Lower bounds from spin-reflection positivity for a complete bipartite graph of 3 and 6 sites in the attractive Hubbard model

The nine sites have one orbital each, and the 18 bonds are 3–4, 1–4, 1–5, 1–6, 1–7, 1–8, 1–9, 2–4, 2–5, 2–6, 2–7, 2–8, 2–9, 3–5, 3–6, 3–7, 3–8 and 3–9. The Hamiltonian is H = −t Σ hᵢⱼ + U Σ nᵢ↑nᵢ↓, where hᵢⱼ = Σσ (c†ᵢσ cⱼσ + h.c.) hops along a bond. Here t = 1 and U = −2, so energies are in units of t.

E(N) is the lowest energy of this finite lattice model with N electrons. We certify E(4) and its even neighbours.

Bounds are rounded outwards (lower ones down, upper ones up), unless marked ≈. Differences and percentages come from the printed numbers.

Every multiplet of 4 electrons has a state with two of each spin. Its amplitudes form a 36×36 matrix W, indexed by the up and down occupations a and b. H acts as L(W) = TW + WT + D∘W, where T is the one-body operator for two spinless fermions, ∘ multiplies entries and D(a, b) = −2a·b. So D is minus a Gram matrix.

Replacing a Hermitian W by |W| can't raise that term and changes no other, so some lowest state has W₀ ⪰ 0 (Lieb). If W ≻ 0 and L(W) ⪰ eW, then E(4) tr(W₀W) = tr(W₀L(W)) ≥ e tr(W₀W). This matrix form of Barta's bound needs only 36×36 factorizations for 1,296 amplitudes. The one-electron levels are ±4.243 and 0 (seven times). W = 1 has L(W) = 2T − 4, so the lowest two give e ≈ 2×(−4.243) − 4 = −12.486. The best determinant found gives −10.53803 and a converged Lanczos vector −10.87334. Errors below are measured from the latter, as shares of the correlation energy between the two, 0.33531.

The matrix exp(−βT) is a number-projected BCS state, and multiplying its entries by exp(−gD), a Gutzwiller factor, keeps it positive. With tr W² = 1 and δ = 10⁻⁷ added to the diagonal, the largest e and the Rayleigh quotient bracket E(4) (a dash is below −100):

β | g = 0 | g = 0.05 | g = 0.1 | g = 0.2 | g = 0.3
0.3 | [−11.25, −9.89] | [−11.26, −9.6] | [−11.32, −9.3] | [−11.47, −8.7] | [−11.61, −8.0]
0.5 | [−25, −10.75] | [−11.18, −10.67] | [−11.08, −10.54] | [−11.26, −10.12] | [−11.45, −9.5]
0.7 | [–, −10.826] | [−13.5, −10.844] | [−10.970, −10.809] | [−11.20, −10.57] | [−11.42, −10.14]
1.5 | [–, −10.74] | [−23, −10.822] | [−12.8, −10.854] | [−11.17, −10.76] | [−11.42, −10.47]
3 | [–, −10.73] | [−24, −10.818] | [−13.1, −10.854] | [−11.17, −10.77] | [−11.42, −10.48]
10 | [–, −10.73] | [−24, −10.818] | [−13.1, −10.854] | [−11.17, −10.77] | [−11.42, −10.48]

The best lower bound here, at β = 0.7 and g = 0.1, errs by 29%, and the best upper bound, at β = 1.5 and g = 0.1, by 5.8%. The latter state's own lower bound is worse than that of W = 1. Lanczos vectors grown from W = 1 needn't be positive, so δ is tuned for their lower bounds.

steps | least eigenvalue of W | δ | E(4) ≥ | error | E(4) ≤ | error
4 | 0.007 | 0.01 | −10.945 | 21% | −10.858 | 4.6%

After 7 Lanczos steps, W's eigenvalues begin 0.594, 0.594, 0.237, 0.237 and 0.237. With δ = 10⁻⁷ it proves −10.87335 ≤ E(4) ≤ −10.87334, in <0.01 s. Other sectors go the same way.

N | size of W | free electrons | E(N) ≥ | E(N) ≤ | E(N) − E(N − 2)
2 | 9 | −8.486 | −8.7921 | −8.7920 | –
4 | 36 | −8.486 | −10.8734 | −10.8733 | [−2.0814, −2.0812]
6 | 84 | −8.486 | −12.9293 | −12.9292 | [−2.0560, −2.0558]
8 | 126 | −8.486 | −14.9293 | −14.9292 | [−2.0001, −1.9999]

So at N = 4 the next pair costs 0.0252 to 0.0256 more than the last, against 0.000 for free electrons.